The magnetization curve of the spin-(1, ½) XX chain

Each cell n ∈ ℤ has spins aₙ and bₙ of lengths 1 and ½ (ħ = 1), and

H = H₀ − h Sᶻ_total, with H₀ = Σₙ [aˣₙbˣₙ + aʸₙbʸₙ + bˣₙaˣₙ₊₁ + bʸₙaʸₙ₊₁].

Bound M, the ground state's Sᶻ per cell, for h ≥ 0.

Bounds on energies, M and h are rounded outwards (lower ones down, upper ones up). Widths come from the printed bounds.

Let e(h) be the ground-state energy per cell. At h = 1, the translates of

K = 0.34 (aˣ₁bˣ₁ + aʸ₁bʸ₁) + 0.66 (aˣ₂bˣ₂ + aʸ₂bʸ₂) + 0.66 (bˣ₁aˣ₂ + bʸ₁aʸ₂) + 0.34 (bˣ₂aˣ₃ + bʸ₂aʸ₃) − 0.16 aᶻ₁ − 0.68 aᶻ₂ − 0.16 aᶻ₃ − 0.5 bᶻ₁ − 0.5 bᶻ₂

add up to H. The lowest sectors of K begin at −1.560 for total Sᶻ = 1 (22 states), −1.675 for 2 (13), −1.6783 for 3 (5) and −1.5 for 4 (1). So e(1) ≥ −1.679.

Below, L ≤ e comes in the same way from clusters of up to nine spins, with optimized weights. These are separate certificates, which are not printed, and L(1) = −1.6603 improves on the bound from K. A matrix-product state with ⟨H₀⟩ ≤ ε and magnetization m (both rounded safely) gives e ≤ U = ε − hm, rounded up. Reversing all spins shows that M ≥ 0 for h > 0. A ground state at h is a trial state at h′, so (h′ − h)M ≤ U(h) − L(h′), and the best h′ on each side gives the last column. A cluster certificate proves M = 1.5 for h > 1.415.

h | ε | m | U | L | proved M
0 | −1.1575 | 0 | −1.1575 | −1.171 | within ±0.19
0.2 | −1.1348 | 0.2296 | −1.1807 | −1.194 | 0.04 to 0.41
0.4 | −1.0723 | 0.4392 | −1.2479 | −1.261 | 0.26 to 0.58
0.6 | −1.0027 | 0.5777 | −1.3493 | −1.363 | 0.44 to 0.73
0.8 | −0.8799 | 0.7534 | −1.4826 | −1.494 | 0.59 to 0.89
1 | −0.7251 | 0.9254 | −1.6505 | −1.6603 | 0.78 to 1.07
1.2 | −0.5194 | 1.1119 | −1.8536 | −1.8626 | 0.96 to 1.25
1.4 | −0.1309 | 1.407 | −2.1007 | −2.1032 | 1.19 to 1.497
1.6 | 0 | 1.5 | −2.4 | −2.4 | 1.5

The trial magnetization rises at every step of this grid until it saturates.

At h = 0.8, the rows 0.6 and 1 give (−1.363 + 1.4826)/0.2 ≤ M ≤ (−1.4826 + 1.6603)/0.2. That interval depends on the cluster (a run of sites in the order a₁, b₁, a₂, …) as follows. The row a₁…a₃ beats the −1.679 of K on the same cluster, because K has simple weights in place of the optimal ones.

best of up to three clusters of each length, by the sum of both L | L(0.6) | L(1) | M(0.8) | width, as a part of saturation | time
b₁a₂b₂ | −1.462 | −1.781 | 0.10 to 1.492 | 93% | 0.04 s
a₁…b₂ | −1.419 | −1.708 | 0.31 to 1.13 | 55% | 0.09 s
a₁…a₃ | −1.388 | −1.677 | 0.47 to 0.98 | 34% | 0.1 s
a₁…b₃ | −1.379 | −1.676 | 0.51 to 0.97 | 31% | 0.1 s
a₁…a₄ | −1.371 | −1.671 | 0.55 to 0.95 | 27% | 0.4 s
a₁…b₄ | −1.366 | −1.664 | 0.58 to 0.91 | 22% | 1 s
first table (up to 9 spins) | −1.363 | −1.6603 | 0.59 to 0.89 | 20% | 2 s

The rounded table can't prove an exactly flat plateau, but it limits how wide one can be. A state of magnetization M has ⟨H₀⟩ ≥ L + hM for every row of the first table. To be a ground state it must lie at or below every trial energy, which is possible only between the fields listed here for chosen values of M.

M | ⟨H₀⟩ ≥ | lowest h | highest h
0 | −1.171 | 0 | (−1.1348 + 1.171)/0.2296 ≤ 0.16
1/2 | −1.061 | (−1.061 + 1.1348)/(0.5 − 0.2296) ≥ 0.27 | (−0.8799 + 1.061)/(0.7534 − 0.5) ≤ 0.72
1 | −0.6603 | (−0.6603 + 0.8799)/(1 − 0.7534) ≥ 0.89 | (−0.5194 + 0.6603)/(1.1119 − 1) ≤ 1.26